Closed-walk bounds for the Γ-matrix Kitaev model on a four-coordinated tetragonal net, K = (3, 2, 1)

Spins 3/2, each with five anticommuting Hermitian matrices Γ that square to 1, sit on an infinite four-coordinated tetragonal net. Its 3D cell has eight sites (A1 to A8), and A8(0,0,−1) is A8 shifted by (0,0,−1) cells. Each cell's 16 bonds form three symmetry classes:
class 1, K₁ = 3: A1–A8(0,0,−1), A2–A5, A3–A6(0,0,−1), A4–A7 (making dimers)
class 2, K₂ = 2: A1–A2, A1–A4, A2–A3, A3–A4, A5–A6, A5–A8, A6–A7, A7–A8 (making squares)
class 3, K₃ = 1: A1–A3(0,−1,0), A2–A4(−1,0,0), A5–A7(−1,0,0), A6–A8(0,1,0) (making dimers)
A site uses a different Γ for each of its bonds in H = Σ K ΓᵢΓⱼ. Bound the ground-state energy per site, e, without assuming a flux sector.

Bounds are rounded outwards (lower ones down, upper ones up), and any percentage after “over” down. Gaps come from the printed bounds.

Kitaev's mapping turns H into free Majorana fermions with conserved bond signs uᵢⱼ = −uⱼᵢ = ±1. For the best signs, e = −⟨|ε|⟩/2, averaged over the eigenvalues ε of Mᵢⱼ = iKuᵢⱼ. Row sums show |ε| ≤ 8. The moments μₙ = ⟨εⁿ⟩ count closed walks, and odd loops cancel against their reverses. Let w₁, w₂, w₃, w₄ be the mean product of iu around these loops, from −1 (π flux) to 1:
w₁: A1–A2–A3–A4, two squares a cell
w₂: A2–A5–A7(−1,0,0)–A4(−1,0,0), two squares a cell
w₃: A1–A2–A5–A8–A7–A4, four hexagons a cell
w₄: A1–A2–A5–A6–A7–A4, four hexagons a cell
With ΣK² = 18 at A1,
  μ₂ = 18
  μ₄ = 534 + 32w₁ + 18w₂
  μ₆ = 18564 + 2688w₁ + 1404w₂ + 864w₃ + 864w₄
  μ₈ = 699848 + 164864w₁ + 85176w₂ + 85248w₃ + 85248w₄ + 11584v
where −1 ≤ v ≤ 1 averages the 34 further loops a cell that 8 steps can trace.

Cauchy–Schwarz gives e ≥ −√μ₂/2 ≥ −2.1214. An even polynomial that touches t = |ε| from above at 3 and 6 uses more:
  32076 + 6075t² − 108t⁴ + t⁶ − 26244t = (t − 3)²(t − 6)²(99 + 18t + t²) ≥ 0.
Averaging gives 26244⟨|ε|⟩ ≤ 102318 − 768w₁ − 540w₂ + 864w₃ + 864w₄, which is at most 105354, at w₁ = −1, w₂ = −1, w₃ = 1 and w₄ = 1. So e ≥ −1951/972 > −2.0073.

For a trial sector, take u = 1 along each bond as listed, but −1 on A4–A7, A3–A4 and A5–A8, repeated in every cell. Then w₁ = 1, w₂ = −1, w₃ = 1 and w₄ = 1, and this sector has μ₄ = 548 and μ₆ = 21576. Hölder's inequality gives e ≤ −√(μ₂³/μ₄)/2 ≤ −1.6311, and polynomials under |ε| of degree 8, 12 and 32 give −1.8935, −1.9279 and −1.9485. An uncertified band sum is −1.9504.

Any even polynomial above |ε| on [0, 8] bounds e from below once every loop is given its worst flux. A linear program picks one of each degree, and Sturm's theorem checks it. The last two columns describe the uncertified optimum, and like the gap they use the loop relations.
degree | loop types | e ≥ | with loop relations | relative gap to −1.9485 | touches at t | w₁, w₂, w₃, w₄
2 | 0 | −2.1214 | −2.1214 | 8.9% | 4.2 | –
4 | 2 | −2.0527 | −2.0527 | 5.3% | 3.8, 8.0 | −1, −1
6 | 4 | −2.0069 | −1.9756 | 1.4% | 2.9, 6.2 | 0.14, −1, 1, 0.14
8 | 10 | −2.0009 | −1.9675 | 0.98% | 2.9, 6.1, 8.0 | 0.76, −1, 1, 0.76
10 | 29 | −1.9979 | −1.9602 | 0.60% | 2.6, 4.6, 6.8 | 1, −1, 1, 1
12 | 108 | −1.9979 | −1.9581 | 0.49% | 2.4, 4.1, 6.7, 8.0 | 1, −1, 1, 1
Loops of types 1 and 3 merge into one of type 4, whose sign is their product. That relation requires −w₁ + w₃ + w₄ ≤ 1. Without the relations, the optimum at degree 6 has w₁ = −1, w₃ = 1 and w₄ = 1, which makes the left side 3.

The best lower bound is the table's entry for degree 12 with loop relations, from a separate polynomial that isn't printed. So −1.9581 ≤ e ≤ −1.9485. At degree 12 with the loop relations, w₁ ≤ −0.49 would force e ≥ −1.9483, so over 25% of those squares have zero flux; and w₂ ≥ −0.41 would force e ≥ −1.9484, so over 70% of those squares have π flux; and w₃ ≤ −0.18 would force e ≥ −1.9484, so over 41% of those hexagons have zero flux. The 0.0096 between the bounds is too wide for this energy argument to fix the sign of w₁ or w₃. Only w₁, w₂ and w₃ were tested in this way.